Lowest level of a polyomino of 14 squares with hard, free and attractive walls

· A · · ·
· B C D E
F G H I J
K L · M ·
· N · · ·

In the union of these 14 unit squares, a particle has the energy ∫|∇ψ|² + ∮αψ², so that ∂ψ/∂n + αψ = 0 on the boundary. Here α = −1.5 along the bottom of M; α = 0 (free, or Neumann) along the left of FK, the left of N and the left of AB; and α = ∞ (hard, ψ = 0) on every other wall. Bound the lowest eigenvalue λ, in the continuum, and decide its sign. Then bound the probabilities of some well-occupied squares.

Bounds, including those on probabilities, are rounded outwards (lower ones down, upper ones up). Gaps and the probabilities' ranges come from the printed numbers.

Along a straight run of squares, the energy per unit probability is at least the lowest level of an interval with the same length and end coefficients.

direction | runs | length | α at the ends | level ≥
along x | A, N | 1 | 0, ∞ | 2.467
along x | BCDE | 4 | 0, ∞ | 0.154
along x | FGHIJ | 5 | 0, ∞ | 0.098
along x | KL | 2 | 0, ∞ | 0.616
along x | M | 1 | ∞, ∞ | 9.869
along y | ABGLN | 5 | ∞, ∞ | 0.394
along y | CH, EJ, FK | 2 | ∞, ∞ | 2.467
along y | DIM | 3 | −1.5, ∞ | −2.249

No square's two runs are cheaper than I's, so slicing gives λ ≥ −2.151.

From above, try a piecewise bilinear ψ with these corner values:

 ·  0  0  ·  ·  ·
 · 13  0  0  0  0
 0  0 20 16  9  0
20 18  0  0  0  0
 0  0  0  0  0  ·
 ·  0  0  ·  ·  ·

Summed over A to N, ∫|∇ψ|² = (676 + 1236 + 1984 + 1060 + 324 + 2176 + 1456 + 1984 + 1060 + 324 + 2176 + 1296 + 0 + 0)/6 = 7876/3 and ∫ψ² = (676 + 2796 + 3904 + 1924 + 324 + 4336 + 3616 + 3904 + 1924 + 324 + 4336 + 1296 + 0 + 0)/36 = 7340/9. The integral of ψ² is 0 where α = −1.5. So λ ≤ 5907/1835 ≤ 3.220.

Hersch's method gives each shared edge its own number p, and adds p∫ψ² over that edge to the energy on one side and −p∫ψ² on the other, which changes nothing in total. Each square then separates into intervals with these Robin coefficients at their ends (α at walls), and λ is at least the lowest square's level. The table gives each interval's two coefficients and its ground state, with rounded constants and coordinates measured within the square, and adds up the exact levels, each rounded down.

square | x ends: ground state | y ends: ground state | level ≥
A | (0, ∞): cos(πx/2) | (−1.2, ∞): sinh(0.790(1−y)) | 2.467 − 0.625 = 1.842
B | (0, 0.7): cos(0.751x) | (0.3, 1.2): cos(1.10y − 0.27) | 0.563 + 1.203 = 1.766
C | (−0.7, 0.7): exp(−0.7x) | (−0.1, ∞): sin(1.50(1−y)) | −0.490 + 2.263 = 1.773
D | (−0.7, 1): sinh(0.604(1−x) + 0.70) | (−0.1, ∞): sin(1.50(1−y)) | −0.365 + 2.263 = 1.898
E | (−1, ∞): (1−x) | (−0.3, ∞): sin(1.35(1−y)) | 1.829
F | (0, −0.8): cosh(1.03x) | (0.2, ∞): sin(1.69(1−y)) | −1.066 + 2.851 = 1.785
G | (0.8, 0.8): cos(1.19x − 0.59) | (1, −0.3): sin(0.568y + 0.52) | 1.407 + 0.322 = 1.729
H | (−0.8, 0.4): cosh(0.908(1−x) + 0.47) | (∞, 0.1): sin(1.63y) | −0.825 + 2.663 = 1.838
I | (−0.4, 1.4): sin(0.573(1−x) + 0.39) | (2.7, 0.1): sin(1.23y + 0.43) | 0.328 + 1.502 = 1.830
J | (−1.4, ∞): sinh(1.14(1−x)) | (∞, 0.3): sin(1.74y) | −1.301 + 3.032 = 1.731
K | (0, −0.2): cosh(0.463x) | (∞, −0.2): sin(1.43y) | −0.215 + 2.050 = 1.835
L | (0.2, ∞): sin(1.69(1−x)) | (1.2, −1): sinh(0.970y + 1.1) | 2.851 − 0.941 = 1.910
M | (∞, ∞): sin(πx) | (−1.5, −2.7): cosh(2.77y − 0.61) | 9.869 − 7.684 = 2.185
N | (0, ∞): cos(πx/2) | (∞, −1.2): sinh(0.790y) | 2.467 − 0.625 = 1.842

Hence λ ≥ 1.729, set by G. Subdividing tightens this. Each row below uses the optimal p on its grid for the lower bound, and Rayleigh–Ritz with piecewise biquadratic functions for the upper one. The best trial state's kinetic energy is 2.23. Graded parts grow as 1:3:5:… from both ends.

parts per side | numbers p | functions | lower | upper | gap/kinetic energy | time
1 | 17 | 43 | 1.790 | 2.399 | 27% | 10 ms
2 equal | 90 | 201 | 1.939 | 2.328 | 17% | 20 ms
4 graded | 404 | 853 | 2.089 | 2.260 | 7.7% | 40 ms
8 graded | 1704 | 3501 | 2.165 | 2.235 | 3.1% | 0.2 s
16 graded | 6992 | 14173 | 2.198 | 2.226 | 1.3% | 1.1 s

The attraction is too weak to pull λ below zero, which the printed certificate is the first to prove.

Add a potential ±v where the ground state has probability P. As a trial state it gives λ(±v) ≤ λ ± vP, so with λ ≤ 2.226, Hersch's lower bounds on λ(+v) and λ(−v) confine P.

place | v | λ(+v) ≥ | λ(−v) ≥ | proved range of P | best trial state
B | 1 | 2.371 | 1.880 | 14.5% to 34.6% | 23.0%
G | 1 | 2.364 | 1.963 | 13.8% to 26.3% | 19.6%
H | 2 | 2.342 | 1.898 | 5.8% to 16.4% | 10.7%
C | 2 | 2.340 | 1.901 | 5.7% to 16.3% | 10.5%